The saturation field of the extended Hubbard model of poly(vinylidene 2,5-pyrazinylene)

An infinite chain of C6H4N2 units is modelled by one π orbital on each of the sites A, B, C, E, F, L (carbon); D, G (imine nitrogen). Each cell's bonds, with the far end's cell offset in brackets, are of five types:
  α: A–B, with t = 2.6
  β: C–D, F–G, with t = 2.4
  γ: C–L, E–F, with t = 2.4
  δ: D–E, G–L, with t = 2.4
  ζ: A–C, F–A(1), with t = 2.2
Coordination numbers are 3 for A, C and F, 1 for B, and 2 for D, E, G and L.

  H = Σ_bonds [−t T_ij + V q_i q_j] + Σ_sites [(U/2) q_i² + ε q_i],

with T_ij = Σ_σ (c†_iσ c_jσ + h.c.) and q_i = n_i − 1. Here V = 1.5 and U = 6; ε = 0 on A, B, C, E, F and L; ε = −1.2 on D and G. Energies are in eV. There is n = 1 electron per site. A field adds −ω times the total Sᶻ. What is the least ω = ω_c at which the state with all spins up is a ground state?

Bounds are rounded outwards (lower ones down, upper ones up), and Lanczos's values of Δ up; a tiny safety margin can shift even round values. Percentages come from the printed bounds.

A lower bound on ω_c. The polarized state cannot hop, and is an eigenstate of H with energy 0 per site. If one flipped spin changes H by Δ, a dilute gas of them wins for ω < −Δ. Apply −2 S⁻_A + S⁻_B + 2 S⁻_C − S⁻_D + S⁻_E − 2 S⁻_F + S⁻_G − S⁻_L, summed over the cells R with phase exp(ikR) at k = π. Lanczos's recursion from this state has the diagonal elements 0, 4.5, ≈5.9232, ≈5.9603, ≈5.9613 and squared couplings 23458/425, ≈34.628, ≈41.465, ≈22.736. Numbers marked ≈ are rounded from exact fractions, which the later steps use. Two vectors give Δ = 2.25 − √(5.0625 + 23458/425) ≤ −5.5125, and further ones −6.6112, −6.9792 and −7.0522.
A larger basis has every configuration, up to translation, that H reaches in a few steps from a flip within one site. With 160 of them, the lowest Δ is about −6.720 at k = 0, −6.811 at π/6, −6.912 at π/3, −6.992 at π/2, −7.050 at 2π/3, −7.085 at 5π/6 and −7.097 at π. At k = π the proved bounds are:
steps | configurations | ω_c is at least
1 | 26 | 5.5542
2 | 52 | 6.6453
3 | 82 | 7.0039
4 | 110 | 7.0700
6 | 160 | 7.0972
9 | 238 | 7.0999
12 | 312 | 7.1000
The flip can also fall apart. A hole at k = π changes H by at most −2.4668, and a distant down electron at k = 0 by at most −2.9599, so ω_c ≥ 5.4267, which is no better.

An upper bound. Spread the terms of one cell of H − ωSᶻ − μ Σ q_i over equivalent places in a cluster operator h, or in several (I, II, …). The whole is then a positive sum of symmetric copies of these, so if all spins up is lowest in each, it is an exact ground state. The table has the least ω for which this was proved, with each type of term's total shared equally and with the shares optimized. In equal sharing, each of several clusters counts once for every symmetric copy that it has per cell. The equivalent sites are C ~ F, D ~ G and E ~ L. Sites are named by position, so B1 is site B of cell 1.
row | sites | bonds | equal weights | optimized | excess over 7.1 | seconds
(a) | C0 D0 L0; A0 B0 C0; C0 D0 E0 | 1β 1γ; 1α 1ζ; 1β 1δ | 11.614 | 9.141 | 29% | 0.9
(b) | C0 D0 E0; A0 B0 C0; C0 G0 L0 | 1β 1δ; 1α 1ζ; 1γ 1δ | 11.237 | 9.141 | 29% | 0.3
(c) | C0 D0 E0 L0; A0 B0 C0 D0 | 1β 1γ 1δ; 1α 1β 1ζ | 9.700 | 8.701 | 23% | 0.4
(d) | C0 D0 E0 F0; F0 A1 B1 C1 | 1β 1γ 1δ; 1α 2ζ | 9.122 | 8.383 | 18% | 0.5
(e) | A0 B0 C0 D0 L0; C0 D0 E0 G0 L0 | 1α 1β 1γ 1ζ; 1β 1γ 2δ | 10.138 | 8.207 | 16% | 2
(f) | A0 C0 D0 E0 L0; A0 B0 C0 D0 L0 | 1β 1γ 1δ 1ζ; 1α 1β 1γ 1ζ | 11.363 | 8.097 | 14% | 2
(g) | A0 B0 C0 D0 E0 L0 | 1α 1β 1γ 1δ 1ζ | 8.184 | 8.011 | 13% | 1
(h) | A0 B0 C0 D0 E0 G0 L0 | 1α 1β 1γ 2δ 1ζ | 9.199 | 7.759 | 9.3% | 4
(i) | D0 E0 F0 G0 A1 B1 C1 | 1α 1β 1γ 1δ 2ζ | 10.838 | 7.649 | 7.7% | 4

Row (i) is best, and equal weights reach only 8.184. Result: 7.1 ≤ ω_c ≤ 7.649 eV. So no larger complex can lie more than 0.549 per flip below the best of the trial states. The upper bound comes from row (i), by a separate certificate that is not shown.